Bounds on the magnetization curve of the spin-1/2 Heisenberg antiferromagnet on the trellis lattice, J = (1, 1/2, 2/3)

Spins 1/2 sit on the infinite trellis lattice (3³.4²). Its 2D cell has two sites (A1, A2), and A1(1,0) is A1 shifted by (1,0) cells. Each cell's five bonds form three symmetry classes:
class 1, J₁ = 1: A1–A1(1,0), A2–A2(1,0) (making chains)
class 2, J₂ = 1/2: A1–A2, A1–A2(1,0) (making chains)
class 3, J₃ = 2/3: A1–A2(0,1) (making dimers)
H = Σ J Sᵢ·Sⱼ − h Σ Sᶻᵢ counts each bond once, with ħ = 1. Bound the ground-state energy per site e at every h ≥ 0, and the field h* at which all spins become polarized.

Decimal bounds and ranges are rounded outwards (lower ends down, upper ends up), the cone's coefficient of sin²θ up and its highest h down. Gaps and the trial energy's size come from the rounded bounds.

Let c₁, c₂, c₃ be the mean of ⟨S·S⟩ over each class, and m that of ⟨Sᶻ⟩. Then e = c₁ + (1/2)c₂ + (1/3)c₃ − hm. A piece with total spin T has Tᶻ ≤ T, so any rising line under its levels, plotted against T, is an operator inequality in Tᶻ. Averaged over the piece's symmetry copies, it holds for these means in any state. S₁, S₂, … are a piece's spins as listed, and a sum of spins shares its letter with its quantum number.

The bond A1–A1(1,0) has levels −3/4, 1/4 at T = 0, 1, so c₁ ≥ max[−3/4, 2m − 3/4].
The bond A1–A2 likewise gives c₂ ≥ max[−3/4, 2m − 3/4].
The bond A1–A2(0,1) likewise gives c₃ ≥ max[−3/4, 2m − 3/4].
(a) On the triangle {A1, A2, A2(1,0)}, T = S₁+S₂+S₃ gives S₁·S₂ + S₁·S₃ + S₂·S₃ = (1/2)T(T+1) − 9/8. Its lowest level for each T is −3/4, 3/4 at T = 1/2, 3/2, and Tᶻ averages to 3m. So
  c₁ + 2c₂ ≥ max[−3/4, (9/2)m − 3/2].
(b) On the three-arm star {A1, A1(1,0), A1(−1,0), A2(0,1)}, K = S₂+S₃+S₄ and T = S₁+K give S₁·K = (1/2)T(T+1) − (1/2)K(K+1) − 3/8. Its lowest level for each T is −3/4, −5/4, 3/4 at T = 0, 1, 2, and Tᶻ averages to 4m. So
  2c₁ + c₃ ≥ max[−5/4, 8m − 13/4].
(c) On the square {A1, A2(1,1), A1(1,0), A2(0,1)} (opposite corners first), K = S₁+S₂, L = S₃+S₄ and T = K+L give K·L = (1/2)T(T+1) − (1/2)L(L+1) − (1/2)K(K+1). Its lowest level for each T is −2, −1, 1 at T = 0, 1, 2, and Tᶻ averages to 4m. So
  2c₁ + 2c₃ ≥ max[−2, 4m − 2, 8m − 3].

Minimizing e under these, with c₁ ≤ 1/4, c₂ ≤ 1/4, c₃ ≤ 1/4 and |m| ≤ 1/2, gives a broken line:
h | optimal c₁, c₂, c₃ | optimal m | e ≥
0 to 1/6 | −3/4, 0, 1/4 | 0 | −2/3
1/6 to 3/2 | −1/2, −1/8, −1/4 | 1/8 | −31/48 − (1/8)h
3/2 to 21/8 | −5/12, −1/6, −1/4 | 1/6 | −7/12 − (1/6)h
21/8 to 79/24 | −1/4, −1/16, −1/4 | 1/4 | −35/96 − (1/4)h
above 79/24 | 1/4, 1/4, 1/4 | 1/2 | 11/24 − (1/2)h
As e is concave in h, and its slope is at least −1/2, only the corners need proof, each by a positive combination of the inequalities:
  h = 0: e = (1/12)c₁ + (1/4)(c₁ + 2c₂) + (1/3)(2c₁ + c₃) ≥ −1/16 − 3/16 − 5/12 = −2/3
  h = 1/6: e = (1/12)(c₁ − 2m) + (1/4)(c₁ + 2c₂) + (1/3)(2c₁ + c₃) ≥ −1/16 − 3/16 − 5/12 = −2/3
  h = 3/2: e = (5/12)(c₁ − 2m) + (1/4)(c₁ + 2c₂) + (1/3)(c₁ + c₃ − 2m) ≥ −5/16 − 3/16 − 1/3 = −5/6
  h = 21/8: e = (5/12)(c₁ − 2m) + (1/8)(2c₁ + 4c₂ − 9m) + (1/3)(c₁ + c₃ − 2m) ≥ −5/16 − 3/8 − 1/3 = −49/48
  h = 79/24: e = (3/4)(c₁ − 2m) + (1/3)(c₃ − 2m) + (1/8)(2c₁ + 4c₂ − 9m) ≥ −9/16 − 1/4 − 3/8 = −19/16

Trial states give upper bounds. In the cone state the spins have azimuth 0° at A1, 90° at A2, advancing by 165° and 90° per cell along the axes, and one polar angle θ. So e ≤ −0.3409 sin²θ + (11/24) cos²θ − (1/2)h cos θ, which is least at cos θ ≈ 0.3128 h, up to 1.
State 1 has all spins up: c₁ = 1/4, c₂ = 1/4, c₃ = 1/4 and m = 1/2, so e ≤ 11/24 − (1/2)h.

The pieces are added one at a time below. Gaps are relative to 0.340, the size of the trial energy at h = 0. The last column is what the inequalities allow once e is at most the trial energy, before that is rounded.
h | e ≥ from bonds | with (a) | with (b) | with (c) | e ≤ | gap | m over its saturated value
0 | −1.375 | −1.000 | −0.667 | −0.667 | −0.340 (cone) | 96% | ≤ 0.52
0.5 | −1.375 | −1.000 | −0.723 | −0.709 | −0.360 (cone) | 103% | ≤ 0.60
1 | −1.375 | −1.000 | −0.806 | −0.771 | −0.419 (cone) | 104% | ≤ 0.68
1.5 | −1.375 | −1.000 | −0.889 | −0.834 | −0.516 (cone) | 94% | ≤ 0.75
2 | −1.375 | −1.000 | −0.973 | −0.917 | −0.653 (cone) | 78% | ≤ 0.83
2.5 | −1.375 | −1.056 | −1.056 | −1.000 | −0.829 (cone) | 50% | 0.13 to 0.91
3 | −1.375 | −1.139 | −1.139 | −1.115 | −1.044 (cone) | 21% | 0.28 to 0.98

Above h = 79/24 the lower bound equals the polarized state's energy, so h* ≤ 79/24. The cone is lower than that state up to h = 3.196. So 3.196 ≤ h* ≤ 3.292.